What spin conditions add to a lower bound

Example 1: GeCl⁺ at 2.35 Å, in 6-31G

GeCl⁺, with its nuclei 2.35 Å apart along z. We keep 10 electrons in 21 localized RHF/6-31G orbitals, and freeze 38 core electrons. Filled in Hartree–Fock: 1 = s(Ge), 2 = σ(Ge–Cl), 3 = s(Cl), 4 = px(Cl), 5 = py(Cl). Empty: 6 = px(Ge), 7 = py(Ge), 8 = σ*(Ge–Cl). Outer (empty, and beyond the valence shells): 9–17 = s, px, py, pz, dxy, dyz, dz², dxz, dx²−y² on Ge; 18–21 = s, px, py, pz on Cl.

H is the Hamiltonian in these orbitals, defined by its integrals rounded to doubles, and E(singlet), E(triplet) and E(quintet) are its lowest energies at those spins, in this finite basis and not the continuum. Energies are in millihartree, measured from the Hartree–Fock energy, rounded to −2534.22332 hartree. Hartree–Fock means the solution that our iterations reach, which need not be the lowest. Bounds are proved, rounding errors included, and other numbers are only computed. The bounds are rounded outwards, and the windows between them come from the printed numbers. A solve can stop short of its optimum, usually by under 0.1 millihartree, so two solves of the same program can differ slightly.

A lower bound L comes from a semidefinite program that writes H − L as a sum of squares, plus terms that vanish at this electron number and spin. The P, Q and G conditions supply the squares O†O in which O is a sum of terms a_p a_q (P), of terms a†_p a†_q (Q), or of terms a†_p a_q and a constant (G). The T2′ condition supplies (C + u)†(C + u) + (C + v)(C + v)†, whose three-body parts cancel. Here C is a sum of cubic terms a†_p a_q a_r, and u and v are sums of single annihilators. The T1 condition supplies C†C + CC† with C a sum of terms a_p a_q a_r. The dual program minimizes the energy over one- and two-electron density matrices that give the vanishing terms a zero mean and no allowed square a negative one. No real state need have these relaxed density matrices.

Upper bounds come from selected-CI trial states of up to about a million determinants. For each state we try two or more choices of orbitals and starting point, suggested by a rough solve at its spin with the part of T2′ defined below, and keep the most promising. The number in brackets after each upper bound is the state's second-order perturbation correction, which estimates how far the bound is from the truth, unless the search has missed a lower state. Where a second-order correction has too many terms to sum, we estimate it from a random sample of them. After the rough solve, each solve starts near the trial state's density matrices or from an earlier solution, so a relaxed value that hardly affects the lower bound can stay too close to the trial state's.

The vanishing terms have the form X Y, where Y annihilates the state and X is any one-electron operator or constant. Y = N̂ − N is always available. What else we may use depends on which state of total spin S we choose to describe.
- None of them. We average over a spin multiplet and say nothing of its S. The density matrices are then spin-symmetric, which makes the program small, but the bound holds for all spins at once.
- Singlet. We also use Y = S₊, S₋ and S_z, at no extra cost.
- S_z. We take a state with S_z = S and use Y = N̂↑ − N↑ and N̂↓ − N↓. That takes about three times as many variables, and the bound holds for every spin from S up.
- Mean of S². We average over the multiplet, and use Y = Ŝ² − S(S + 1) with a constant X, which keeps the program small.
- Highest weight. We take the state with S_z = S, and use Y = S₊ as well.
Below, T2′ means its doublet part, in which C has spin ½, for a singlet or an average, and otherwise its terms that change S_z by ½. All cubic conditions means T1 and the whole of T2′. Where the relaxed occupations differ greatly from the trial state's, either the search for a trial state has missed a lower state, or the conditions don't fix the occupations, as often happens when several states have similar energies.

To gauge the correlation, we look at some of the strongest pair excitations, which move both electrons of a filled orbital i to an empty one a. Each couples to Hartree–Fock by K = (ia|ia) and lies Δ above it, so mixing in that one alone changes the energy by Δ/2 − √(Δ²/4 + K²).
Pair excitations: s(Ge) → py(Ge) has K = 76 and Δ = 649, which give −8.8; σ(Ge–Cl) → σ*(Ge–Cl) has K = 89 and Δ = 978, which give −8.0; s(Ge) → σ*(Ge–Cl) has K = 56 and Δ = 978, which give −3.2.

The singlet, with S(S + 1) = 0, has E(singlet) ≤ −107.46 (0.00).
spin condition | squares | relaxed ⟨Ŝ²⟩ | E(singlet) ≥ | window
none | P, Q and G | 0.06 | −128.79 | 21.33
none | with T2′ | 0.00 | −108.48 | 1.02
none | with all cubic conditions | 0.00 | −108.39 | 0.93
singlet | P, Q and G | 0.00 | −127.93 | 20.47
singlet | with T2′ | 0.00 | −108.47 | 1.01
Some orbitals' occupations, with the singlet condition:
orbital | trial state | relaxed, with P, Q and G | relaxed, with T2′
s(Ge) | 1.93 | 1.91 | 1.92
px(Ge) | 0.06 | 0.08 | 0.07
py(Ge) | 0.06 | 0.08 | 0.07
σ*(Ge–Cl) | 0.06 | 0.07 | 0.06

The triplet, with S(S + 1) = 2, has E(triplet) ≤ 14.50 (0.00).
spin condition | squares | relaxed ⟨Ŝ²⟩ | E(triplet) ≥ | window
S_z | P, Q and G | 2.05 | −14.70 | 29.20
S_z | with T2′ | 2.05 | 10.64 | 3.86
mean of S² | P, Q and G | 2.00 | −70.51 | 85.01
mean of S² | with T2′ | 2.00 | −33.62 | 48.12
mean of S² | with all cubic conditions | 2.00 | −32.02 | 46.52
highest weight | P, Q and G | 2.00 | −13.58 | 28.08
highest weight | with T2′ | 2.00 | 11.01 | 3.49
Some orbitals' occupations and spin densities n↑ − n↓, with the highest-weight condition:
orbital | trial state | relaxed, with P, Q and G | relaxed, with T2′
s(Ge) | 1.60, 0.36 | 1.74, 0.18 | 1.77, 0.16
σ(Ge–Cl) | 1.44, 0.50 | 1.70, 0.22 | 1.73, 0.20
px(Cl) | 1.97, 0.00 | 1.71, 0.26 | 1.69, 0.29
py(Cl) | 1.98, 0.01 | 1.71, 0.26 | 1.69, 0.28
px(Ge) | 0.04, 0.00 | 0.52, 0.49 | 0.54, 0.52
py(Ge) | 1.00, 0.98 | 0.52, 0.48 | 0.50, 0.47

The quintet, with S(S + 1) = 6, has E(quintet) ≤ 150.58 (0.00).
spin condition | squares | relaxed ⟨Ŝ²⟩ | E(quintet) ≥ | window
S_z | P, Q and G | 6.02 | 137.16 | 13.42
S_z | with T2′ | 6.01 | 150.00 | 0.58
mean of S² | P, Q and G | 6.00 | 105.43 | 45.15
mean of S² | with T2′ | 6.00 | 137.54 | 13.04
mean of S² | with all cubic conditions | 6.00 | 140.39 | 10.19
highest weight | P, Q and G | 6.00 | 137.55 | 13.03
highest weight | with T2′ | 6.00 | 150.10 | 0.48
Some orbitals' occupations and spin densities n↑ − n↓, with the highest-weight condition:
orbital | trial state | relaxed, with P, Q and G | relaxed, with T2′
s(Ge) | 1.15, 0.83 | 1.16, 0.82 | 1.15, 0.83
σ(Ge–Cl) | 1.79, 0.13 | 1.78, 0.14 | 1.79, 0.13
s(Cl) | 1.98, 0.01 | 1.97, 0.01 | 1.97, 0.01
px(Cl) | 0.99, 0.99 | 1.48, 0.50 | 1.34, 0.65
py(Cl) | 1.97, 0.01 | 1.48, 0.50 | 1.63, 0.35
px(Ge) | 0.99, 0.99 | 0.99, 0.98 | 1.00, 0.99
py(Ge) | 1.01, 0.98 | 0.99, 0.98 | 1.00, 0.98
σ*(Ge–Cl) | 0.07, 0.03 | 0.08, 0.04 | 0.07, 0.03

The best bounds in each spin's table give 118.47 ≤ E(triplet) − E(singlet) ≤ 122.89 and 135.60 ≤ E(quintet) − E(triplet) ≤ 139.57. So the singlet is the lowest of these. The triplet's bound with the S_z condition, 10.64, covers every higher spin too, so the ground state of H is a singlet.

Example 2: methylmagnesium chloride, in 6-31G

The definitions and methods carry over from above, with every symbol now referring to this example.

Methylmagnesium chloride (CH₃ClMg, SMILES C[Mg]Cl). Its nuclei are fixed at these points, in Å:
C −0.349 2.296 0
Mg 0.593 0.426 0
Cl −0.2 −1.572 0
H4 −0.981 2.352 −0.884
H5 −0.981 2.352 0.884
H6 0.335 3.138 0
We keep 16 electrons in 30 localized RHF/6-31G orbitals, and freeze 22 core electrons. Filled in Hartree–Fock: 1 = σ(C–Mg), 2 = σ(C–H4), 3 = σ(C–H5), 4 = σ(C–H6), 5 = σ(Mg–Cl), 6 = sp(Cl), 7 = pz(Cl), 8 = p(Cl). Empty: 9 = σ*(C–Mg), 10 = σ*(C–H4), 11 = σ*(C–H5), 12 = σ*(C–H6), 13 = p(Mg), 14 = pz(Mg), 15 = σ*(Mg–Cl). Outer (empty, and beyond the valence shells): 16–19 = s, px, py, pz on C; 20–23 = s, px, py, pz on Mg; 24–27 = s, px, py, pz on Cl; 28 = s on H4; 29 = s on H5; 30 = s on H6.

Energies are in millihartree, measured from the Hartree–Fock energy, rounded to −698.71628 hartree.

Pair excitations: σ(C–H5) → σ*(C–H5) has K = 156 and Δ = 1716, which give −14.1; σ(C–Mg) → σ*(C–Mg) has K = 91 and Δ = 807, which give −10.1; pz(Cl) → outer pz(Cl) has K = 68 and Δ = 1646, which give −2.8.

The singlet, with S(S + 1) = 0, has E(singlet) ≤ −177.35 (−1.7).
spin condition | squares | relaxed ⟨Ŝ²⟩ | E(singlet) ≥ | window
none | P, Q and G | 0.01 | −221.47 | 44.12
none | with T2′ | 0.00 | −180.19 | 2.84
none | with all cubic conditions | 0.00 | −180.19 | 2.84
singlet | P, Q and G | 0.00 | −221.35 | 44.00
singlet | with T2′ | 0.00 | −180.19 | 2.84
Some orbitals' occupations, with the singlet condition:
orbital | trial state | relaxed, with P, Q and G | relaxed, with T2′
σ(C–Mg) | 1.95 | 1.91 | 1.94
σ(C–H4) | 1.97 | 1.96 | 1.97
σ(C–H5) | 1.97 | 1.96 | 1.97
σ*(C–Mg) | 0.04 | 0.06 | 0.04

The triplet, with S(S + 1) = 2, has E(triplet) ≤ −48.09 (−2.7).
spin condition | squares | relaxed ⟨Ŝ²⟩ | E(triplet) ≥ | window
S_z | P, Q and G | 2.02 | −96.75 | 48.66
S_z | with T2′ | 2.01 | −52.23 | 4.14
mean of S² | P, Q and G | 2.00 | −168.13 | 120.04
mean of S² | with T2′ | 2.00 | −99.24 | 51.15
mean of S² | with all cubic conditions | 2.00 | −95.18 | 47.09
highest weight | P, Q and G | 2.00 | −96.48 | 48.39
highest weight | with T2′ | 2.00 | −52.15 | 4.06
Some orbitals' occupations and spin densities n↑ − n↓, with the highest-weight condition:
orbital | trial state | relaxed, with P, Q and G | relaxed, with T2′
σ(C–Mg) | 1.09, 0.87 | 1.18, 0.77 | 1.11, 0.85
pz(Cl) | 1.98, 0.00 | 1.93, 0.04 | 1.97, 0.00
p(Cl) | 1.97, 0.01 | 1.91, 0.06 | 1.95, 0.02
σ*(C–Mg) | 0.50, 0.49 | 0.48, 0.46 | 0.50, 0.49
p(Mg) | 0.45, 0.44 | 0.43, 0.41 | 0.44, 0.43
σ*(Mg–Cl) | 0.05, 0.03 | 0.07, 0.05 | 0.05, 0.04

The quintet, with S(S + 1) = 6, has E(quintet) ≤ 180.01 (−2.1).
spin condition | squares | relaxed ⟨Ŝ²⟩ | E(quintet) ≥ | window
S_z | P, Q and G | 6.02 | 134.66 | 45.35
S_z | with T2′ | 6.01 | 176.78 | 3.23
mean of S² | P, Q and G | 6.00 | −7.95 | 187.96
mean of S² | with T2′ | 6.00 | 92.70 | 87.31
mean of S² | with all cubic conditions | 6.00 | 99.06 | 80.95
highest weight | P, Q and G | 6.00 | 134.83 | 45.18
highest weight | with T2′ | 6.00 | 176.89 | 3.12
Some orbitals' occupations and spin densities n↑ − n↓, with the highest-weight condition:
orbital | trial state | relaxed, with P, Q and G | relaxed, with T2′
σ(C–Mg) | 1.05, 0.91 | 1.07, 0.88 | 1.05, 0.91
σ(C–H4) | 1.95, 0.02 | 1.93, 0.03 | 1.94, 0.03
pz(Cl) | 1.00, 0.98 | 1.29, 0.69 | 1.02, 0.96
p(Cl) | 1.97, 0.01 | 1.70, 0.28 | 1.96, 0.02
σ*(C–Mg) | 0.51, 0.51 | 0.51, 0.50 | 0.52, 0.51
p(Mg) | 0.31, 0.30 | 0.34, 0.33 | 0.32, 0.30
pz(Mg) | 0.97, 0.97 | 0.89, 0.89 | 0.96, 0.96
σ*(Mg–Cl) | 0.18, 0.16 | 0.19, 0.17 | 0.18, 0.16

The best bounds in each spin's table give 125.20 ≤ E(triplet) − E(singlet) ≤ 132.10 and 224.98 ≤ E(quintet) − E(triplet) ≤ 232.16. So the singlet is the lowest of these. The triplet's bound with the S_z condition, −52.23, covers every higher spin too, so the ground state of H is a singlet.

Example 3: the molecule BClO (SMILES O=BCl) with its B–Cl bond stretched to 1.90 Å, in def2-SVP

The definitions and methods carry over from above, with every symbol now referring to this example.

The molecule BClO (SMILES O=BCl), with its B–Cl bond stretched from 1.64 to 1.90 Å. Its nuclei are fixed at these points, in Å:
O 0 0 1.952
B 0 0 0.758
Cl 0 0 −1.142
We keep 16 electrons in 39 localized RHF/def2-SVP orbitals, and freeze 14 core electrons. Filled in Hartree–Fock: 1 = sp(O), 2 = σ(O–B), 3 = πx(O–B), 4 = πy(O–B), 5 = σ(B–Cl), 6 = s(Cl), 7 = px(Cl), 8 = py(Cl). Empty: 9 = σ*(O–B), 10 = πx*(O–B), 11 = πy*(O–B), 12 = σ*(B–Cl). Outer (empty, and beyond the valence shells): 13–21 = s, px, py, pz, dxy, dyz, dz², dxz, dx²−y² on O; 22–30 = s, px, py, pz, dxy, dyz, dz², dxz, dx²−y² on B; 31–39 = s, px, py, pz, dxy, dyz, dz², dxz, dx²−y² on Cl.

Energies are in millihartree, measured from the Hartree–Fock energy, rounded to −558.88805 hartree.

Pair excitations: πy(O–B) → πy*(O–B) has K = 117 and Δ = 1018, which give −13.3; σ(B–Cl) → σ*(B–Cl) has K = 119 and Δ = 1448, which give −9.7; σ(O–B) → σ*(O–B) has K = 134 and Δ = 3025, which give −5.9.

The singlet, with S(S + 1) = 0, has E(singlet) ≤ −412.67 (−8.5).
spin condition | squares | relaxed ⟨Ŝ²⟩ | E(singlet) ≥ | window
none | P, Q and G | 0.03 | −533.30 | 120.63
none | with T2′ | 0.00 | −425.38 | 12.71
none | with all cubic conditions | 0.00 | −425.38 | 12.71
singlet | P, Q and G | 0.00 | −533.01 | 120.34
singlet | with T2′ | 0.00 | −425.38 | 12.71
Some orbitals' occupations, with the singlet condition:
orbital | trial state | relaxed, with P, Q and G | relaxed, with T2′
πx(O–B) | 1.94 | 1.91 | 1.93
πy(O–B) | 1.94 | 1.91 | 1.93
πx*(O–B) | 0.05 | 0.08 | 0.06
πy*(O–B) | 0.05 | 0.08 | 0.06

The triplet, with S(S + 1) = 2, has E(triplet) ≤ −154.25 (−20.0).
spin condition | squares | relaxed ⟨Ŝ²⟩ | E(triplet) ≥ | window
S_z | P, Q and G | 2.02 | −331.85 | 177.60
S_z | with T2′ | 2.08 | −190.01 | 35.76
mean of S² | P, Q and G | 2.00 | −483.44 | 329.19
mean of S² | with T2′ | 2.00 | −349.70 | 195.45
mean of S² | with all cubic conditions | 2.00 | −344.91 | 190.66
highest weight | P, Q and G | 2.00 | −331.50 | 177.25
highest weight | with T2′ | 2.00 | −189.56 | 35.31
Some orbitals' occupations and spin densities n↑ − n↓, with the highest-weight condition:
orbital | trial state | relaxed, with P, Q and G | relaxed, with T2′
πx(O–B) | 1.79, 0.14 | 1.72, 0.21 | 1.78, 0.15
πy(O–B) | 1.94, 0.00 | 1.72, 0.21 | 1.78, 0.15
px(Cl) | 1.13, 0.83 | 1.67, 0.28 | 1.62, 0.34
py(Cl) | 1.96, 0.00 | 1.67, 0.28 | 1.64, 0.32
σ*(O–B) | 0.22, 0.20 | 0.21, 0.18 | 0.23, 0.20
σ*(B–Cl) | 0.72, 0.68 | 0.54, 0.48 | 0.66, 0.62

The quintet, with S(S + 1) = 6, has E(quintet) ≤ 95.06 (−21.1).
spin condition | squares | relaxed ⟨Ŝ²⟩ | E(quintet) ≥ | window
S_z | P, Q and G | 6.03 | −76.28 | 171.34
S_z | with T2′ | 6.07 | 64.16 | 30.90
mean of S² | P, Q and G | 6.00 | −308.56 | 403.62
mean of S² | with T2′ | 6.00 | −136.31 | 231.37
mean of S² | with all cubic conditions | 6.00 | −123.81 | 218.87
highest weight | P, Q and G | 6.00 | −75.97 | 171.03
highest weight | with T2′ | 6.00 | 64.41 | 30.65
Some orbitals' occupations and spin densities n↑ − n↓, with the highest-weight condition:
orbital | trial state | relaxed, with P, Q and G | relaxed, with T2′
πx(O–B) | 1.20, 0.77 | 1.45, 0.50 | 1.46, 0.49
πy(O–B) | 1.75, 0.21 | 1.45, 0.50 | 1.45, 0.51
px(Cl) | 1.00, 0.97 | 1.48, 0.47 | 1.53, 0.43
py(Cl) | 1.96, 0.01 | 1.48, 0.47 | 1.45, 0.51
σ*(O–B) | 0.26, 0.24 | 0.27, 0.25 | 0.27, 0.24
πx*(O–B) | 0.75, 0.74 | 0.51, 0.47 | 0.49, 0.47
πy*(O–B) | 0.24, 0.21 | 0.51, 0.47 | 0.51, 0.49
σ*(B–Cl) | 0.69, 0.64 | 0.65, 0.59 | 0.67, 0.62

The best bounds in each spin's table give 223.11 ≤ E(triplet) − E(singlet) ≤ 271.13 and 218.66 ≤ E(quintet) − E(triplet) ≤ 284.62. So the singlet is the lowest of these. The triplet's bound with the S_z condition, −190.01, covers every higher spin too, so the ground state of H is a singlet.

Example 4: methyl hypochlorite with its C–H4, C–H5 and C–H6 bonds stretched to 1.50 Å, in the valence orbitals of 6-31G

The definitions and methods carry over from above, with every symbol now referring to this example.

Methyl hypochlorite (CH₃ClO, SMILES COCl), with its C–H4, C–H5 and C–H6 bonds stretched from 1.09 to 1.50 Å. Its nuclei are fixed at these points, in Å:
C 0.27 −1.51 0
O −0.641 −0.45 0
Cl 0.108 1.083 0
H4 1.134 −1.511 −1.226
H5 −0.6 −2.732 0
H6 1.134 −1.511 1.226
We keep 20 electrons in 15 localized RHF/6-31G valence orbitals, freeze 14 core electrons and leave out everything beyond the span of the intrinsic atomic orbitals (built on a minimal ANO-RCC basis). Filled in Hartree–Fock: 1 = σ(C–O), 2 = σ(C–H4), 3 = σ(C–H5), 4 = σ(C–H6), 5 = sp(O), 6 = pz(O), 7 = σ(O–Cl), 8 = s(Cl), 9 = p(Cl), 10 = pz(Cl). Empty: 11 = σ*(C–O), 12 = σ*(C–H4), 13 = σ*(C–H5), 14 = σ*(C–H6), 15 = σ*(O–Cl).

Energies are in millihartree, measured from the Hartree–Fock energy, rounded to −573.61765 hartree.

Pair excitations: σ(C–H5) → σ*(C–H5) has K = 162 and Δ = 967, which give −26.4; σ(C–H6) → σ*(C–H6) has K = 161 and Δ = 973, which give −25.9; σ(O–Cl) → σ*(O–Cl) has K = 175 and Δ = 1218, which give −24.6.

The singlet, with S(S + 1) = 0, has E(singlet) ≤ −181.65 (0.00).
spin condition | squares | relaxed ⟨Ŝ²⟩ | E(singlet) ≥ | window
none | P, Q and G | 0.03 | −226.52 | 44.87
none | with T2′ | 0.00 | −183.52 | 1.87
none | with all cubic conditions | 0.00 | −183.52 | 1.87
singlet | P, Q and G | 0.00 | −225.82 | 44.17
singlet | with T2′ | 0.00 | −183.51 | 1.86
Some orbitals' occupations, with the singlet condition:
orbital | trial state | relaxed, with P, Q and G | relaxed, with T2′
σ(C–H5) | 1.93 | 1.92 | 1.93
σ*(C–H4) | 0.07 | 0.08 | 0.07
σ*(C–H5) | 0.07 | 0.09 | 0.07
σ*(O–Cl) | 0.07 | 0.10 | 0.07

The triplet, with S(S + 1) = 2, has E(triplet) ≤ −39.16 (0.00).
spin condition | squares | relaxed ⟨Ŝ²⟩ | E(triplet) ≥ | window
S_z | P, Q and G | 2.02 | −88.03 | 48.87
S_z | with T2′ | 2.01 | −41.74 | 2.58
mean of S² | P, Q and G | 2.00 | −174.28 | 135.12
mean of S² | with T2′ | 2.00 | −104.07 | 64.91
mean of S² | with all cubic conditions | 2.00 | −103.42 | 64.26
highest weight | P, Q and G | 2.00 | −87.48 | 48.32
highest weight | with T2′ | 2.00 | −41.69 | 2.53
Some orbitals' occupations and spin densities n↑ − n↓, with the highest-weight condition:
orbital | trial state | relaxed, with P, Q and G | relaxed, with T2′
σ(C–H4) | 1.90, 0.03 | 1.87, 0.05 | 1.90, 0.03
σ(C–H6) | 1.90, 0.03 | 1.87, 0.05 | 1.90, 0.03
pz(O) | 1.43, 0.56 | 1.47, 0.51 | 1.43, 0.56
pz(Cl) | 1.63, 0.37 | 1.65, 0.35 | 1.64, 0.36
σ*(C–H5) | 0.08, 0.01 | 0.12, 0.03 | 0.09, 0.02
σ*(O–Cl) | 0.99, 0.91 | 0.95, 0.85 | 0.99, 0.90

The quintet, with S(S + 1) = 6, has E(quintet) ≤ 209.45 (−0.01).
spin condition | squares | relaxed ⟨Ŝ²⟩ | E(quintet) ≥ | window
S_z | P, Q and G | 6.02 | 151.56 | 57.89
S_z | with T2′ | 6.03 | 203.78 | 5.67
mean of S² | P, Q and G | 6.00 | 0.75 | 208.70
mean of S² | with T2′ | 6.00 | 81.71 | 127.74
mean of S² | with all cubic conditions | 6.00 | 83.20 | 126.25
highest weight | P, Q and G | 6.00 | 151.90 | 57.55
highest weight | with T2′ | 6.00 | 203.99 | 5.46
Some orbitals' occupations and spin densities n↑ − n↓, with the highest-weight condition:
orbital | trial state | relaxed, with P, Q and G | relaxed, with T2′
σ(C–H4) | 1.69, 0.26 | 1.64, 0.30 | 1.67, 0.28
σ(C–H5) | 1.42, 0.55 | 1.57, 0.38 | 1.47, 0.50
σ(C–H6) | 1.69, 0.26 | 1.64, 0.30 | 1.67, 0.28
pz(O) | 1.46, 0.53 | 1.50, 0.48 | 1.47, 0.51
σ*(C–H4) | 0.33, 0.28 | 0.40, 0.33 | 0.35, 0.30
σ*(C–H5) | 0.53, 0.51 | 0.44, 0.39 | 0.50, 0.46
σ*(C–H6) | 0.33, 0.28 | 0.40, 0.33 | 0.35, 0.30
σ*(O–Cl) | 0.96, 0.89 | 0.96, 0.86 | 0.96, 0.88

The best bounds in each spin's table give 139.96 ≤ E(triplet) − E(singlet) ≤ 144.35 and 243.15 ≤ E(quintet) − E(triplet) ≤ 251.14. So the singlet is the lowest of these. The triplet's bound with the S_z condition, −41.74, covers every higher spin too, so the ground state of H is a singlet.

Example 5: SeF at 2.15 Å, in 3-21G

The definitions and methods carry over from above, with every symbol now referring to this example.

SeF, with its nuclei 2.15 Å apart along z. We keep 13 electrons in 16 localized ROHF/3-21G orbitals of the doublet, and freeze 30 core electrons. Filled in Hartree–Fock: 1 = s(Se), 2 = px(Se), 3 = σ(Se–F), 4 = s(F), 5 = py(F), 6 = px(F). Half filled: 7 = py(Se). Empty: 8 = σ*(Se–F). Outer (empty, and beyond the valence shells): 9–12 = s, px, py, pz on Se; 13–16 = s, px, py, pz on F.

H is the Hamiltonian in these orbitals, defined by its integrals rounded to doubles, and E(doublet), E(quartet) and E(sextet) are its lowest energies at those spins, in this finite basis and not the continuum. Energies are in millihartree, measured from the Hartree–Fock energy, rounded to −2487.29036 hartree.

Pair excitations: σ(Se–F) → σ*(Se–F) has K = 171 and Δ = 773, which give −36.1; px(F) → outer px(F) has K = 205 and Δ = 4415, which give −9.5; py(F) → outer py(F) has K = 202 and Δ = 4428, which give −9.2.

The doublet, with S(S + 1) = 0.75, has E(doublet) ≤ −185.65 (0.00).
spin condition | squares | relaxed ⟨Ŝ²⟩ | E(doublet) ≥ | window
none | P, Q and G | 0.91 | −226.07 | 40.42
none | with T2′ | 0.85 | −189.26 | 3.61
none | with all cubic conditions | 0.84 | −188.35 | 2.70
S_z | P, Q and G | 1.03 | −222.30 | 36.65
S_z | with T2′ | 0.85 | −188.09 | 2.44
mean of S² | P, Q and G | 0.75 | −225.77 | 40.12
mean of S² | with T2′ | 0.75 | −188.99 | 3.34
mean of S² | with all cubic conditions | 0.75 | −188.00 | 2.35
highest weight | P, Q and G | 0.75 | −219.85 | 34.20
highest weight | with T2′ | 0.75 | −187.26 | 1.61
Some orbitals' occupations and spin densities n↑ − n↓, with the highest-weight condition:
orbital | trial state | relaxed, with P, Q and G | relaxed, with T2′
px(Se) | 1.99, 0.00 | 1.52, 0.44 | 1.55, 0.43
σ(Se–F) | 1.86, 0.00 | 1.85, −0.01 | 1.85, −0.01
px(F) | 1.99, 0.00 | 1.93, 0.04 | 1.96, 0.03
py(Se) | 1.02, 0.96 | 1.49, 0.47 | 1.48, 0.50
σ*(Se–F) | 0.16, 0.02 | 0.21, 0.04 | 0.17, 0.02

The quartet, with S(S + 1) = 3.75, has E(quartet) ≤ −149.40 (0.00).
spin condition | squares | relaxed ⟨Ŝ²⟩ | E(quartet) ≥ | window
S_z | P, Q and G | 3.76 | −174.05 | 24.65
S_z | with T2′ | 3.76 | −150.17 | 0.77
mean of S² | P, Q and G | 3.75 | −196.31 | 46.91
mean of S² | with T2′ | 3.75 | −156.79 | 7.39
mean of S² | with all cubic conditions | 3.75 | −153.98 | 4.58
highest weight | P, Q and G | 3.75 | −173.45 | 24.05
highest weight | with T2′ | 3.75 | −150.11 | 0.71
Some orbitals' occupations and spin densities n↑ − n↓, with the highest-weight condition:
orbital | trial state | relaxed, with P, Q and G | relaxed, with T2′
s(Se) | 1.99, 0.01 | 1.98, 0.01 | 1.99, 0.01
px(Se) | 1.16, 0.84 | 1.18, 0.81 | 1.16, 0.83
σ(Se–F) | 1.92, 0.07 | 1.91, 0.07 | 1.92, 0.07
py(F) | 1.88, 0.10 | 1.86, 0.13 | 1.88, 0.11
px(F) | 1.83, 0.16 | 1.80, 0.18 | 1.83, 0.16
py(Se) | 1.10, 0.89 | 1.13, 0.86 | 1.11, 0.89
σ*(Se–F) | 1.07, 0.91 | 1.07, 0.91 | 1.07, 0.91

The sextet, with S(S + 1) = 8.75, has E(sextet) ≤ 487.81 (−0.01).
spin condition | squares | relaxed ⟨Ŝ²⟩ | E(sextet) ≥ | window
S_z | P, Q and G | 8.76 | 464.38 | 23.43
S_z | with T2′ | 8.75 | 487.15 | 0.66
mean of S² | P, Q and G | 8.75 | 302.42 | 185.39
mean of S² | with T2′ | 8.75 | 379.52 | 108.29
mean of S² | with all cubic conditions | 8.75 | 414.54 | 73.27
highest weight | P, Q and G | 8.75 | 464.56 | 23.25
highest weight | with T2′ | 8.75 | 487.20 | 0.61
Some orbitals' occupations and spin densities n↑ − n↓, with the highest-weight condition:
orbital | trial state | relaxed, with P, Q and G | relaxed, with T2′
s(Se) | 1.92, 0.07 | 1.90, 0.09 | 1.92, 0.07
px(Se) | 1.02, 0.98 | 1.02, 0.97 | 1.02, 0.98
σ(Se–F) | 1.88, 0.11 | 1.75, 0.24 | 1.88, 0.11
py(F) | 1.00, 0.99 | 1.59, 0.40 | 1.23, 0.76
px(F) | 1.99, 0.00 | 1.58, 0.40 | 1.75, 0.24
py(Se) | 1.02, 0.98 | 1.02, 0.98 | 1.02, 0.98
σ*(Se–F) | 1.14, 0.85 | 1.10, 0.88 | 1.14, 0.85
outer s(Se) | 0.91, 0.91 | 0.90, 0.89 | 0.91, 0.91
outer pz(Se) | 0.05, 0.05 | 0.06, 0.06 | 0.05, 0.05

The best bounds in each spin's table give 35.54 ≤ E(quartet) − E(doublet) ≤ 37.86 and 636.60 ≤ E(sextet) − E(quartet) ≤ 637.92. So the doublet is the lowest of these. The quartet's bound with the S_z condition, −150.17, covers every higher spin too, so the ground state of H is a doublet.